Li₃Be¹²⁺ as an irregular cluster: a lower bound from the local energy of a combination of Slater functions

An electron moves around these fixed nuclei, with positions (x, y, z) in bohr:
  1: charge 4 at (−0.19, 0.27, −0.03)
  2: charge 3 at (0.21, −0.31, −0.1)
  3: charge 3 at (0.66, −0.04, 0.08)
  4: charge 3 at (−0.41, −0.28, 0.09)
E is the ground-state energy. In atomic units, without the constant repulsion between the nuclei, H = −∇²/2 + V, where V is the sum over the nuclei of −(charge)/(distance from the nucleus). Write Δ for ∇².
A variational calculation with many Gaussians gives E ≈ −22.32 (computed). The task is to prove a lower bound without a basis set.

Terms that are alike share a coefficient, and are written as sums:
  Σ is over all the nuclei
  Σ_B is over nucleus 2
  Σ_C is over nucleus 3
  Σ_D is over nucleus 4
  Σ_K is over the pair (2, 3), 0.55 apart
  Σ_L is over the pair (1, 4), 0.60 apart
  Σ_M is over the pair (2, 4), 0.65 apart
  Σ_N is over the pair (1, 2), 0.71 apart
  Σ_T is over the triple (1, 2, 4)
Inside a sum, a, b and d are the electron's distances from the first, second and third nucleus. So |∇a| = 1 and Δa = 2/a, and c = ∇a·∇b is the cosine of the angle between the directions to the two nuclei. Also r² = x² + y² + z².

For a positive function P, which may have cusps but no kink across a surface, the local energy of φ = P is
  W = Hφ/φ = V − ΔP/(2P).
For any state ψ, integration by parts gives ⟨ψ|H − W|ψ⟩ = ∫|∇ψ − ψ∇φ/φ|²/2 ≥ 0, so E ≥ inf W (Barta's inequality). If P is a linear combination of fixed functions, W ≥ a given bound is one linear constraint on the coefficients for each point, so the best bound comes from linear programs, and needs no integrals. Only a few constraints are active. Adding a multiple of f to P changes W at the rate ((V − W)f − Δf/2)/P. The sum of these rates, weighted by the active constraints' Lagrange multipliers, is the rate at which the best bound starts to change, so it gives the coefficient's sign. The exception is an f that outgrows P far away, as a negative coefficient would then make P negative. Limits are for ε → 0⁺. Where W diverges, the constraint is that its leading coefficient is not negative, and the rates are those of that coefficient. The rates use the printed coefficients. Multipliers and optimized values are only computed. The multipliers add up to 1, apart from those where W diverges, and negligible ones are left out. “Proved” means that P > 0 and W ≥ the bound were verified for all configurations by interval arithmetic on boxes, with 1/r as a coordinate far away, and with each pole bounded through its coefficient. Proved bounds are rounded down, and the gaps and their percentages come from the bounds and E as printed.

Far away, W tends to −k²/2 if P falls off as exp(−kr), so the bound can only approach E if k ≤ √(−2E) ≈ 6.68. Start with equal orbitals on all the nuclei, P = Σ(exp(−6.3a)). At a nucleus, W has a pole with coefficient 6.3/P minus the charge. For one nucleus of each kind:
  nucleus 1: P ≈ 1.037, coefficient 2.075
  nucleus 2: P ≈ 1.059, coefficient 2.949
  nucleus 3: P ≈ 1.035, coefficient 3.087
  nucleus 4: P ≈ 1.040, coefficient 3.058
No pole is negative, and E ≥ −34 is proved, which leaves a gap of 12 to the computed E. W is lowest at (−0.06, −0.06, 0.01), 0.36 from nucleus 1, which is constraint (1).

Each new term comes from a scan of simple ones, with exponents and constants sized from the variational calculation. Every candidate in turn is added, with all the coefficients roughly optimized, and is set aside if that fails or makes them very large. One of the rest is picked by how close its bound comes to the computed E, with a penalty for a long formula. The other candidates shown are sampled afterwards, favouring those that gain, but leaving out any that beat it or nearly tie. Pairs of the candidates shown are tried too, though some may be skipped. A pair is kept only if it looks clearly better than those tried that include the term picked and have no tiny coefficient. The search also tries dropping a term that it added earlier. These tries are reported only when they are adopted.

Round 1. About 160 candidates are tried for a term βf, including these:
  f = Σ_M(ab exp(−3.15a − 3.15b)), Δf = Σ_M((2a/b + 2b/a − 6.3a(2 + c) − 6.3b(2 + c) + 2c + 19.845ab(1 + c)) exp(−3.15a − 3.15b)). It outgrows P far away, so β ≥ 0.
  f = Σ_N((a + b) exp(−3.15a − 3.15b)), Δf = Σ_N((2/a − 6.3(a + b)/a + 2/b − 6.3(a + b)/b − 12.6(1 + c) + 19.845(1 + c)(a + b)) exp(−3.15a − 3.15b)). It outgrows P far away, so β ≥ 0.
  f = Σ_D(a² exp(−20a)), Δf = Σ_D((6 − 120a + 400a²) exp(−20a)).
  f = Σ_D(a exp(−20a)), Δf = Σ_D((2/a − 80 + 400a) exp(−20a)).
With all the coefficients optimized again:
  f | rate at (1) | best β | bound
  Σ_M(ab exp(−3.15a − 3.15b)) | 0.59 | 24 | −28.9
  Σ_N((a + b) exp(−3.15a − 3.15b)) | 3.4 | 11 | −27.0
  Σ_D(a² exp(−20a)) | −0.010 | −88 | −33.3
  Σ_D(a exp(−20a)) | −0.036 | −11 | −33.6
Keep Σ_N((a + b) exp(−3.15a − 3.15b)), so that P = Σ(exp(−6.3a)) + β Σ_N((a + b) exp(−3.15a − 3.15b)).
With β = 10, E ≥ −27.1 is proved, which leaves a gap of 4.8.
At the optimum, the active constraint is:
  (1) (−0.3, −0.11, 0.05), 0.21 from nucleus 4: multiplier 1

Round 2. About 160 candidates are tried for a term γf, including these:
  f = z² exp(−6.3√(0.3 + r²))/(0.3 + r²), Δf = (2/(0.3 + r²) − 44.1z²/((0.3 + r²)√(0.3 + r²)) − 14z²/(0.3 + r²)² + 39.69r²z²/(0.3 + r²)² + 31.5r²z²/((0.3 + r²)²√(0.3 + r²)) + 8r²z²/(0.3 + r²)³) exp(−6.3√(0.3 + r²)).
  f = Σ_T(exp(−2.1a − 2.1b − 2.1d)).
  f = Σ_K(exp(−6.3a − 3.15b)), Δf = Σ_K((−12.6/a − 6.3/b + 9.9225(5 + 4c)) exp(−6.3a − 3.15b)).
  f = x² exp(−6.3√(0.3 + r²))/(0.3 + r²), Δf = (2/(0.3 + r²) − 44.1x²/((0.3 + r²)√(0.3 + r²)) − 14x²/(0.3 + r²)² + 39.69r²x²/(0.3 + r²)² + 31.5r²x²/((0.3 + r²)²√(0.3 + r²)) + 8r²x²/(0.3 + r²)³) exp(−6.3√(0.3 + r²)).
  f = Σ_C(a³ exp(−6.3a)), Δf = Σ_C((12a − 50.4a² + 39.69a³) exp(−6.3a)). It outgrows P far away, so γ ≥ 0.
With all the coefficients optimized again:
  f | rate at (1) | best γ | bound
  z² exp(−6.3√(0.3 + r²))/(0.3 + r²) | −0.049 | −14 | −26.4
  Σ_T(exp(−2.1a − 2.1b − 2.1d)) | 1.2 | 0.19 | −26.8
  Σ_K(exp(−6.3a − 3.15b)) | −0.054 | no gain (meaning under about 1% of what is left to gain)
  x² exp(−6.3√(0.3 + r²))/(0.3 + r²) | 0.10 | 14 | −26.3
  Σ_C(a³ exp(−6.3a)) | −0.015 | no gain
Keep x² exp(−6.3√(0.3 + r²))/(0.3 + r²), so that P = Σ(exp(−6.3a)) + β Σ_N((a + b) exp(−3.15a − 3.15b)) + γx² exp(−6.3√(0.3 + r²))/(0.3 + r²).
With γ = 14 and β = 9, E ≥ −26.4 is proved, which leaves a gap of 4.1.
At the optimum, the active constraints are:
  (1) (−0.18, −0.24, 0.06), 0.24 from nucleus 4: multiplier 0.75
  (2) (−0.14, 0.16, −0.02), 0.12 from nucleus 1: multiplier 0.25

Round 3. About 160 candidates are tried for a term δf, including these:
  f = Σ_B(exp(−6.3a)), Δf = Σ_B((39.69 − 12.6/a) exp(−6.3a)).
  f = Σ_D(a² exp(−10a)), Δf = Σ_D((6 − 60a + 100a²) exp(−10a)).
  f = Σ_M(b² exp(−6.3a)), Δf = Σ_M((6 − 12.6b²/a + 39.69b² − 25.2bc) exp(−6.3a)). It outgrows P far away, so δ ≥ 0.
  f = r² exp(−6.3√(0.1 + r²)), Δf = (6 + 39.69r⁴/(0.1 + r²) + 6.3r⁴/((0.1 + r²)√(0.1 + r²)) − 44.1r²/√(0.1 + r²)) exp(−6.3√(0.1 + r²)). It outgrows P far away, so δ ≥ 0.
  f = Σ_M(a exp(−6.3b)), Δf = Σ_M((2/a − 12.6a/b + 39.69a − 12.6c) exp(−6.3b)).
  f = Σ_L((a − b)² exp(−3.15a − 3.15b)), Δf = Σ_L((4(a − b)/a − 6.3(a − b)²/a − 4(a − b)/b − 6.3(a − b)²/b + 4(1 − c) + 19.845(1 + c)(a − b)²) exp(−3.15a − 3.15b)).
With all the coefficients optimized again:
  f | rates at (1), (2) | weighted sum | best δ | bound
  Σ_B(exp(−6.3a)) | −0.83, −0.60 | −0.77 | −0.66 | −25.7
  Σ_D(a² exp(−10a)) | 0.12, −0.029 | 0.083 | 2.3 | −26.1
  Σ_M(b² exp(−6.3a)) | −0.53, −0.18 | −0.44 | no gain
  r² exp(−6.3√(0.1 + r²)) | 0.0025, −0.13 | −0.031 | no gain
  Σ_M(a exp(−6.3b)) | −2.0, −0.49 | −1.6 | −0.63 | −25.9
  Σ_L((a − b)² exp(−3.15a − 3.15b)) | −0.060, 0.33 | 0.038 | 3.0 | −26.2
Keep Σ_B(exp(−6.3a)), so that P = Σ(exp(−6.3a)) + β Σ_N((a + b) exp(−3.15a − 3.15b)) + γx² exp(−6.3√(0.3 + r²))/(0.3 + r²) + δ Σ_B(exp(−6.3a)).
With δ = −0.66, γ = 10 and β = 9, E ≥ −25.9 is proved, which leaves a gap of 3.6.
At the optimum, the active constraints are:
  (1) (−0.18, −0.22, 0.06), 0.24 from nucleus 4: multiplier 0.75
  (2) (−0.13, 0.14, −0.02), 0.14 from nucleus 1: multiplier 0.24
  (3) (0.2, −0.28, −0.09), 0.033 from nucleus 2: multiplier 0.01

Round 4. So far k = 6.3. Try other values in P = Σ(exp(−ka)) + β Σ_N((a + b) exp(−0.5ka − 0.5kb)) + γx² exp(−k√(0.3 + r²))/(0.3 + r²) + δ Σ_B(exp(−ka)), optimizing the coefficients for each:
  k = 4.8: −28.21
  k = 5.3: −27.42
  k = 5.8: −26.55
  k = 6.2: −25.84
  k = 6.3: −25.74
  k = 6.6: −25.73
Keep k = 6.6, so that P = Σ(exp(−6.6a)) + β Σ_N((a + b) exp(−3.3a − 3.3b)) + γx² exp(−6.6√(0.3 + r²))/(0.3 + r²) + δ Σ_B(exp(−6.6a)).
With δ = −0.7, γ = 22 and β = 11, E ≥ −25.8 is proved, which leaves a gap of 3.5.

Round 5. About 160 candidates are tried for a term ηf, including these:
  f = x exp(−10√(0.3 + r²)), Δf = (100r²x/(0.3 + r²) + 10r²x/((0.3 + r²)√(0.3 + r²)) − 50x/√(0.3 + r²)) exp(−10√(0.3 + r²)).
  f = Σ_K(exp(−6.6a)/(1 + b)), Δf = Σ_K((−13.2/(a(1 + b)) + 43.56/(1 + b) − 2/(b(1 + b)²) + 13.2c/(1 + b)² + 2/(1 + b)³) exp(−6.6a)).
  f = Σ_N(exp(−5a − 5b)), Δf = Σ_N((−10/a − 10/b + 50 + 50c) exp(−5a − 5b)).
  f = exp(−10√(0.1 + r²)), Δf = (100r²/(0.1 + r²) + 10r²/((0.1 + r²)√(0.1 + r²)) − 30/√(0.1 + r²)) exp(−10√(0.1 + r²)).
  f = Σ_L(exp(−3.3a − 6.6b)), Δf = Σ_L((−6.6/a − 13.2/b + 10.89(5 + 4c)) exp(−3.3a − 6.6b)).
  f = Σ_N(exp(−10a − 10b)), Δf = Σ_N((−20/a − 20/b + 200 + 200c) exp(−10a − 10b)).
With all the coefficients optimized again:
  f | best η | bound
  x exp(−10√(0.3 + r²)) | −83 | −25.4
  Σ_K(exp(−6.6a)/(1 + b)) | no gain
  Σ_N(exp(−5a − 5b)) | −0.86 | −25.7
  exp(−10√(0.1 + r²)) | −0.65 | −25.7
  Σ_L(exp(−3.3a − 6.6b)) | no gain
  Σ_N(exp(−10a − 10b)) | no gain
Keep x exp(−10√(0.3 + r²)), so that P = Σ(exp(−6.6a)) + β Σ_N((a + b) exp(−3.3a − 3.3b)) + γx² exp(−6.6√(0.3 + r²))/(0.3 + r²) + δ Σ_B(exp(−6.6a)) + ηx exp(−10√(0.3 + r²)).
With η = −80, δ = −0.68, γ = 33 and β = 12.3, E ≥ −25.4 is proved, which leaves a gap of 3.1.

Round 6. About 160 candidates are tried for a term ζf, including these:
  f = Σ_K((b − a) exp(−6.6b)), Δf = Σ_K((−2/a + 2/b − 13.2(b − a)/b + 13.2(c − 1) + 43.56(b − a)) exp(−6.6b)).
  f = Σ_M(exp(−6.6b)/(1 + a)), Δf = Σ_M((−13.2/(b(1 + a)) + 43.56/(1 + a) − 2/(a(1 + a)²) + 13.2c/(1 + a)² + 2/(1 + a)³) exp(−6.6b)).
  f = Σ_K((a + b)² exp(−3.3a − 3.3b)), Δf = Σ_K((4(a + b)/a − 6.6(a + b)²/a + 4(a + b)/b − 6.6(a + b)²/b + 4(1 + c) − 26.4(1 + c)(a + b) + 21.78(1 + c)(a + b)²) exp(−3.3a − 3.3b)). It outgrows P far away, so ζ ≥ 0.
  f = Σ_L(exp(−6.6a − 3.3b)), Δf = Σ_L((−13.2/a − 6.6/b + 10.89(5 + 4c)) exp(−6.6a − 3.3b)).
  f = Σ_T(abd exp(−2.2a − 2.2b − 2.2d)). It outgrows P far away, so ζ ≥ 0.
  f = Σ_D(exp(−6.6a)/(1 + a)), Δf = Σ_D((−13.2/(a(1 + a)) + 43.56/(1 + a) − 2/(a(1 + a)²) + 13.2/(1 + a)² + 2/(1 + a)³) exp(−6.6a)).
With all the coefficients optimized again:
  f | best ζ | bound
  Σ_K((b − a) exp(−6.6b)) | 0.98 | −24.8
  Σ_M(exp(−6.6b)/(1 + a)) | no gain
  Σ_K((a + b)² exp(−3.3a − 3.3b)) | no gain
  Σ_L(exp(−6.6a − 3.3b)) | 0.86 | −25.3
  Σ_T(abd exp(−2.2a − 2.2b − 2.2d)) | no gain
  Σ_D(exp(−6.6a)/(1 + a)) | −0.29 | −25.3
Keep Σ_K((b − a) exp(−6.6b)), so that P = Σ(exp(−6.6a)) + β Σ_N((a + b) exp(−3.3a − 3.3b)) + γx² exp(−6.6√(0.3 + r²))/(0.3 + r²) + δ Σ_B(exp(−6.6a)) + ηx exp(−10√(0.3 + r²)) + ζ Σ_K((b − a) exp(−6.6b)).
With ζ = 0.9, η = −170, δ = −0.7, γ = 9 and β = 12, E ≥ −25 is proved, which leaves a gap of 2.7.

Round 7. About 160 candidates are tried for a term κf, including these:
  f = z exp(−6.6√(0.3 + r²))/(0.3 + r²), Δf = (−33z/((0.3 + r²)√(0.3 + r²)) − 10z/(0.3 + r²)² + 43.56r²z/(0.3 + r²)² + 33r²z/((0.3 + r²)²√(0.3 + r²)) + 8r²z/(0.3 + r²)³) exp(−6.6√(0.3 + r²)).
  f = Σ_M((b² − a²) exp(−10b)), Δf = Σ_M((20a²/b − 60b − 100a² + 40ac + 100b²) exp(−10b)).
  f = Σ_C(a exp(−10a)), Δf = Σ_C((2/a − 40 + 100a) exp(−10a)).
  f = Σ_T(exp(−2.2a − 2.2b − 2.2d)).
With all the coefficients optimized again:
  f | best κ | bound
  z exp(−6.6√(0.3 + r²))/(0.3 + r²) | 2.6 | −24.77
  Σ_M((b² − a²) exp(−10b)) | 0.84 | −24.22
  Σ_C(a exp(−10a)) | −1.5 | −24.81
  Σ_T(exp(−2.2a − 2.2b − 2.2d)) | 1.6 | −24.33
Keep Σ_M((b² − a²) exp(−10b)), so that P = Σ(exp(−6.6a)) + β Σ_N((a + b) exp(−3.3a − 3.3b)) + γx² exp(−6.6√(0.3 + r²))/(0.3 + r²) + δ Σ_B(exp(−6.6a)) + ηx exp(−10√(0.3 + r²)) + ζ Σ_K((b − a) exp(−6.6b)) + κ Σ_M((b² − a²) exp(−10b)).
With κ = 0.8, ζ = 0.8, η = −90, δ = −0.7, γ = 12 and β = 10.2, E ≥ −24.26 is proved, which leaves a gap of 1.9.

In all, P = Σ(exp(−6.6a)) + 10.2 Σ_N((a + b) exp(−3.3a − 3.3b)) + 12x² exp(−6.6√(0.3 + r²))/(0.3 + r²) − 0.7 Σ_B(exp(−6.6a)) − 90x exp(−10√(0.3 + r²)) + 0.8 Σ_K((b − a) exp(−6.6b)) + 0.8 Σ_M((b² − a²) exp(−10b))
gives E ≥ −24.26. The gap is 8.7% of the binding energy, −E.